A waveguide of width 3 with three bulges

x | 0 | 2 | 4 | 5 | 6 | 12 | 18 | 20 | 21 | 22 | 26 | 28 | 30
ceiling | 3 | −1 | 2 | 5 | 3 | −1 | −2 | −1 | −3 | −2 | −6 | −4 | −5
floor | 0 | −2 | −2 | −1 | −3 | −4 | −5 | −6 | −5 | −6 | −8 | −7 | −8

Two hard walls run straight between these heights, and level beyond them. Bound the eigenvalues λₙ of −∇² below the continuum.

Bounds are rounded outwards (lower ones down, upper ones up), and all levels with the potential V are rounded down. Gaps and percentages come from the printed numbers, and those over 300% keep two significant digits.

The continuum's edge is π²/9 = 1.096623. A cross-section of width w costs at least V = π²/w², so the lowest level of −f″ + Vf is a lower bound. Trial states f(x) times the local transverse ground state instead see W = V + (π²(a² + ab + b²)/3 + (a − b)²/4)/w², where a and b are the floor's and ceiling's slopes. So every level of −f″ + Wf is an upper bound (Born–Huang).

x | w | a, b | Ww²
0 to 2 | 3 to 1 | −1, −2 | 10π²/3 + 1/4 = 33.15
2 to 4 | 1 to 4 | 0, 3/2 | 7π²/4 + 9/16 = 17.83
4 to 5 | 4 to 6 | 1, 3 | 16π²/3 + 1 = 53.64
5 to 6 | 6 | −2, −2 | 5π² = 49.35
6 to 12 | 6 to 3 | −1/6, −2/3 | 43π²/36 + 1/16 = 11.85
12 to 18 | 3 | −1/6, −1/6 | 37π²/36 = 10.14
18 to 20 | 3 to 5 | −1/2, 1/2 | 13π²/12 + 1/4 = 10.94
20 to 21 | 5 to 2 | 1, −2 | 2π² + 9/4 = 21.99
21 to 22 | 2 to 4 | −1, 1 | 4π²/3 + 1 = 14.16
22 to 26 | 4 to 2 | −1/2, −1 | 19π²/12 + 1/16 = 15.69
26 to 28 | 2 to 3 | 1/2, 1 | 19π²/12 + 1/16 = 15.69
28 to 30 | 3 | −1/2, −1/2 | 5π²/4 = 12.34

At the energy edge − κ², the solution that decays on the left starts with f′/f = κ. By Sturm, a level lies lower exactly if f has a node or ends with f′/f < −κ. In unit steps, integrate with each step's least V at κ = 0.82, and with its largest W at κ = 0.56. The integration carries unrounded values.

to x | w there | least V | f′/f | largest W | f′/f
1 | 2 | 1.097 | 0.820 | 8.287 | 2.724
2 | 1 | 2.467 | 1.386 | 33.149 | 5.7
3 | 5/2 | 1.579 | 1.107 | 17.834 | 4.1
4 | 4 | 0.617 | 0.631 | 2.853 | 1.519
5 | 6 | 0.274 | 0.284 | 3.352 | 1.599
6 | 6 | 0.274 | 0.097 | 1.371 | 0.893
7 | 11/2 | 0.274 | −0.055 | 0.392 | 0.217
8 | 5 | 0.326 | −0.166 | 0.474 | −0.103
9 | 9/2 | 0.395 | −0.235 | 0.585 | −0.354
10 | 4 | 0.487 | −0.225 | 0.741 | −0.620
11 | 7/2 | 0.617 | −0.056 | 0.967 | −1.073
12 | 3 | 0.806 | 0.298 | 1.317 | −7.3
13 | 3 | 1.097 | 0.684 | 1.127 | node
14 | 3 | 1.097 | 0.792 | 1.127 | –
15 | 3 | 1.097 | 0.814 | 1.127 | –
16 | 3 | 1.097 | 0.819 | 1.127 | –
17 | 3 | 1.097 | 0.820 | 1.127 | –
18 | 3 | 1.097 | 0.820 | 1.127 | –
19 | 4 | 0.617 | 0.565 | 1.216 | –
20 | 5 | 0.395 | 0.341 | 0.684 | –
21 | 2 | 0.395 | 0.231 | 5.497 | –
22 | 4 | 0.617 | 0.339 | 3.540 | –
23 | 7/2 | 0.617 | 0.394 | 1.281 | –
24 | 3 | 0.806 | 0.543 | 1.743 | –
25 | 5/2 | 1.097 | 0.758 | 2.510 | –
26 | 2 | 1.579 | 1.032 | 3.922 | –
27 | 5/2 | 1.579 | 1.070 | 3.922 | –
28 | 3 | 1.097 | 0.863 | 2.510 | –
29 | 3 | 1.097 | 0.828 | 1.371 | –
30 | 3 | 1.097 | 0.822 | 1.371 | –

The first ends above −0.82 with no node, so no level is below 0.4242. The second has a node, so λ₁ ≤ 0.7831. These and finer steps give these levels, where with V only the first is a bound:

step | levels with V | with W
1 | 0.4396, 0.6550, 0.7814, 1.0680 | 0.7752
1/4 | 0.4718, 0.8410, 0.8481 | 0.7251
1/32 | 0.4828, 0.8639, 0.9141 | 0.7121

Cutting off a lead 1.5 widths down with a Robin wall of coefficient κ leaves a tail that costs at least its threshold minus κ². So λₙ is at least the smaller of that and the cut region's n-th level, which finite elements bound by Lehmann–Goerisch. The same functions, with tails that decay at the rate κ, give upper bounds. Binding is the edge minus the upper bound.

n | κ | lower | upper | binding/edge | gap/binding
1 | 0.6715 | 0.645487 | 0.645493 | 41.1% | 0.0013%
2 | 0.3009 | 1.00601 | 1.00604 | 8.26% | 0.033%
3 | 0.1788 | 1.06429 | 1.06456 | 2.92% | 0.84%

Neumann cuts at x = 0 and 30 leave level 4 at or above 1.272, so exactly three levels lie below the edge. Of the binding energies of the first three, in steps of 1/32, V gives 136%, 257% and 570%, and W gives 85%, nothing and nothing.